Sums of squares for the gap of a qubit chain with a matrix-product ground state

On an infinite chain with the states |0⟩, |1⟩, Ω has amplitudes ⋯A(s₁)A(s₂)⋯, where
A(0) = [[0,0], [0,1]]
A(1) = [[0,1], [1,0]]
In H = Σhᵢ, each h projects 3 adjacent sites on the kernel of their density matrix in Ω. Bound the bulk gap Δ.

All bounds are rounded outwards (lower ones down, upper ones up). The percentage width comes from the printed bounds, as does the percentage after “at least”, which is rounded down.

The entries of A(s₁)A(s₂)A(s₃) give the 3-site states that occur in Ω:
(1,1): |101⟩
(1,2): |100⟩ + |111⟩
(2,1): |001⟩ + |111⟩
(2,2): |000⟩ + |011⟩ + |110⟩
They span 4 of 8 dimensions. Products of length 2 span all 2×2 matrices and 3 sites have exactly 4 zero-energy states. So on any longer stretch those differ only by their end indices, and Ω is the infinite chain's only one. The range of h, split into the parts P that it does not mix, is the orthogonal complement, spanned by these orthogonal vectors (squared norms in brackets):
P₁: φ₁ = |010⟩ (1)
P₂: φ₂ = |000⟩ − |011⟩ (2); φ₃ = |000⟩ + |011⟩ − 2|110⟩ (6)
P₃: φ₄ = |001⟩ + |100⟩ − |111⟩ (3)

The transfer map E(X) = ΣA(s)XA(s)ᵀ is [[0,1], [1,1]] on X₁₁,X₂₂ and [[0,1], [1,0]] on X₁₂,X₂₁. From (x + 1)(x − 1)(x² − x − 1) = 0 its top eigenvalue is λ = (1 + √5)/2, with left eigenvector L = diag(1, 1.618) and right R = diag(1, 1.618). The next in modulus is 1, so the correlation length is 2.08.

Upper bound. Superpose, with phases zˣ = e^(ikx), the states in which site x has B in place of A, where B(0) = 0, B(1) = e₂₂ in matrix units eᵢⱼ. A term of H feels only the copies with B under it, and each φ contributes (from unrounded λ, L and R, here and below):
φ | N = ⟨φ|BAA + zABA + z²AAB⟩ | tr(N†LNR)/‖φ‖²
φ₁ | ze₂₂ | 2.6180
φ₂ | −ze₂₁ | 0.80902
φ₃ | −2ze₁₂ + ze₂₁ | 1.3484
φ₄ | −ze₁₁ | 0.33333
The sum 5.109, over λ³tr(LR) = 15.33, is the energy per site: 0.3333 at k = 0. Copies 0,1,2,3 sites apart overlap by 0.447, 0, 0.171, 0, and the Fourier sum of all overlaps is the squared norm per site, 1.000. So Δ ≤ 0.334. The single mode Σₓe^(ikx)(Oₓ − ⟨O⟩)Ω with O = |1⟩⟨0| and k = 0 gives 0.333334. Optimizing B on 1, 2, 3, 4, 5, 6 sites (4, 8, 16, 32, 64, 128 parameters, 0.1 s) gives Δ ≤ 0.333334, 0.333334, 0.333334, 0.333334, 0.333334, 0.333334 at k = 0.

A short certificate, checked exactly, is M = (1/2){h₁,h₂} + (1/2){h₂,h₃} + {h₁,h₃} + (1/3)h₁ + (1/3)h₃ ≥ 0, with h² = h. The anticommutators have total weight 1 at each distance up to 2, as in H², and farther terms commute and have products ≥ 0. So the translates of M add up to at most H² − (1/3)H, and Δ ≥ 1/3.

Lower bounds. Let εₘ be the least nonzero level of m consecutive terms with open ends. Terms more than 2 apart commute, so their products are ≥ 0, and ‖h‖ ≤ 1. Squaring the block and adding its translates, as Knabe did, then gives Δ ≥ (mεₘ − 2²)/(m − 2), which no length below makes positive. More flexibly, a semidefinite program makes Σᵢⱼhᵢhⱼ/(m − |i − j|) − γΣhᵢ/m + Y⊗1 − 1⊗Y ≥ 0 on the block, where Y acts on the excited states of m − 1 terms, within each class of strings that they connect. Over all translates Y cancels and only distant products are missing, so H² ≥ γH and Δ ≥ γ.
m | largest matrix | εₘ ≥ | unknowns in Y | γ | seconds
3 | 10 | 2/3 | 24 | 0.333333 | 0.05
4 | 20 | 2/3 | – | not run | <0.01
5 | 35 | 0.5285 | – | not run | 0.01
6 | 70 | 0.5285 | – | not run | 0.02
7 | 126 | 0.4606 | – | not run | 0.04
8 | 252 | 0.4606 | – | not run | 0.1
9 | 462 | 0.4226 | – | not run | 0.6

What mattered at m = 3. Each version of that inequality is limited by a worst block state (uncertified), whose products at distance 0, 1, … add up to about the best γ, in units of its energy. With Y = 0 it has 50, ≈0, 50% of its energy on successive terms (averaged over degenerate states), whereas Y forces equal shares.
version | % of its energy in the leading parts of h | products by distance | γ
Y = 0 | P₂: 52, P₁: 34, P₃: 14 | 1.000, ≈0, −1.000 | none
full | P₁: 52, P₂: 41, P₃: 7 | 1.000, ≈0, −0.667 | 0.333333
The best trial state puts 51, 42, 7% of its energy in P₁, P₂, P₃.

So 1/3 ≤ Δ ≤ 0.333334, a width of under 0.001% of the upper bound. The level ε₉ exceeds Δ by at least 26%. A ring of 14 sites has gap 0.333 (uncertified), but these bounds are for the infinite chain.